Cutting a C₂₀H₁₂ hydrocarbon with two pentagons and three hexagons into fragments: lower bounds in the Hubbard model

The molecule is C₂₀H₁₂, with the SMILES C1=CC2=C3C4=CC5=CC=CC=C5C4=CC=C3C=CC2=C1. Its 20 carbons, numbered in that order, have one π orbital each, and the 24 bonds are 1–2–…–20, 1–20, 3–19, 4–16, 5–13 and 7–12. The Hamiltonian is H = −Σ tᵢⱼhᵢⱼ + U Σ nᵢ↑nᵢ↓, where hᵢⱼ = Σσ (c†ᵢσ cⱼσ + h.c.) hops along a bond. The hopping tᵢⱼ is 0.9 on 3–19, 4–16 and 5–13, and 1 on the other bonds, with U = 8.

We bound E₀, the lowest energy of this finite lattice model with 20 π electrons, using interacting pieces of at most six atoms.

Bounds are rounded outwards (lower ones down, upper ones up). Gaps and percentages come from the printed numbers.

From above, the best determinant found, with Sᶻ = 1, gives −5.273 and a matrix-product state of bond dimension 300 gives E₀ ≤ −7.138, with a hopping energy of −13.6. For a lower bound, put xᵢ = nᵢ − 1 and qᵢ = xᵢ²/2. Since Σxᵢ = 0, the on-site terms equal 8Σqᵢ, and any multiple μΣxᵢ can be subtracted. If H is cut into pieces, E₀ is at least the sum of their lowest eigenvalues, each taken over all electron numbers N and spins S (Anderson's bound).

Start with the bonds. Each term is shared equally among those of the 24 pieces that contain it. Here μ = 0. Like pieces share a row.

piece | how many | N, S | energy ≥
−h₁₂ + 4(q₁ + q₂) | 7 | 2, 0 | −0.8285
−h₂₃ + 4q₂ + (8/3)q₃ | 10 | 2, 0 | −0.9368
−h₃₄ + (8/3)(q₃ + q₄) | 4 | 2, 0 | −1.0704
−0.9h₃,₁₉ + (8/3)(q₃ + q₁₉) | 3 | 2, 0 | −0.9068

So E₀ ≥ −7×0.8285 − 10×0.9368 − 4×1.0704 − 3×0.9068 = −22.1695. The pieces' ground states disagree: ⟨q₃⟩ is 0.090 in {2, 3} but 0.111 in {3, 4} (the trial state has 0.042). Moving a little of a term to the piece where it contributes the higher energy raises the sum.

The next table tunes the shares, then adds a free-electron piece that spans the whole graph (its minimum is −Σ|one-electron levels|), and then lets overlapping pieces trade terms Sᵢ·Sⱼ, xᵢxⱼ and longer hops that cancel in the sum. Each entry has its own tuned μ.

pieces | how many | atoms in each | equal | tuned | free piece | trades | gap/hopping energy | seconds
bonds | 24 | 2 | −22.17 | −22.03 | −19.36 | −19.36 | 90% | 3.2
stars (an atom and its neighbours) | 20 | 3–4 | −12.24 | −9.53 | −9.53 | −9.46 | 17% | 4.5
connected triples | 36 | 3 | −13.79 | −11.51 | −11.51 | −11.48 | 32% | 8.3
pentagons and hexagons | 5 | 5–6 | −10.31 | −10.19 | −10.19 | −10.17 | 22% | 4.3
connected sets of four | 63 | 4 | −13.34 | −9.15 | −9.15 | −8.65 | 11% | 180
bonds with all their neighbours | 24 | 4–6 | −11.62 | −8.64 | −8.64 | −8.13 | 7.3% | 100

For the bonds with all their neighbours, the three steps remove 66%, 0% and 11% of the equal shares' gap. The stars end above the pentagons and hexagons, although the latter have up to six atoms.

Here is a whole certificate on the pentagons and hexagons, with the shares from the column “tuned” rounded. Here μ = 0. A piece's slack is its mean in the trial state less its bound.

piece | copies | N, S | energy ≥ | slack
−(h₁₂ + h₁,₂₀ + h₂₃ + h₁₉,₂₀) − 0.5h₃,₁₉ + 8(q₁ + q₂ + q₂₀) + 2.1q₃ + 3.8q₁₉ | 1 | 5, 1/2 | −1.767 | 0.368
−(h₃₄ + h₁₆,₁₇ + h₁₇,₁₈ + h₁₈,₁₉) − 0.4h₃,₁₉ − 0.5h₄,₁₆ + 5.9q₃ + 4q₄ + 3.9q₁₆ + 8(q₁₇ + q₁₈) + 4.2q₁₉ | 1 | 6, 0 | −2.197 | 0.785
−(h₄₅ + h₁₃,₁₄ + h₁₄,₁₅ + h₁₅,₁₆) − 0.4(h₄,₁₆ + h₅,₁₃) + 4q₄ + 6q₅ + 2.8q₁₃ + 8(q₁₄ + q₁₅) + 4.1q₁₆ + 0.1x₅ | 1 | 6, 0 | −2.225 | 0.838
−(h₅₆ + h₆₇ + h₁₂,₁₃) − 0.5h₅,₁₃ − 0.6h₇,₁₂ + 2q₅ + 8q₆ + 3.8q₇ + 5.5q₁₂ + 5.2q₁₃ − 0.1(x₅ + x₇) | 1 | 5, 1/2 | −1.832 | 0.786
−(h₇₈ + h₈₉ + h₉,₁₀ + h₁₀,₁₁ + h₁₁,₁₂) − 0.4h₇,₁₂ + 4.2q₇ + 8(q₈ + q₉ + q₁₀ + q₁₁) + 2.5q₁₂ + 0.1x₇ | 1 | 6, 0 | −2.167 | 0.274

So E₀ ≥ −1.767 − 2.197 − 2.225 − 1.832 − 2.167 = −10.188. The slacks add up to 3.051, which is this certificate's gap up to rounding, and 27% of that lies in the piece on {4, 5, 13, 14, 15, 16}. The best entry in the table of all the cuts gives −8.13 ≤ E₀ ≤ −7.138.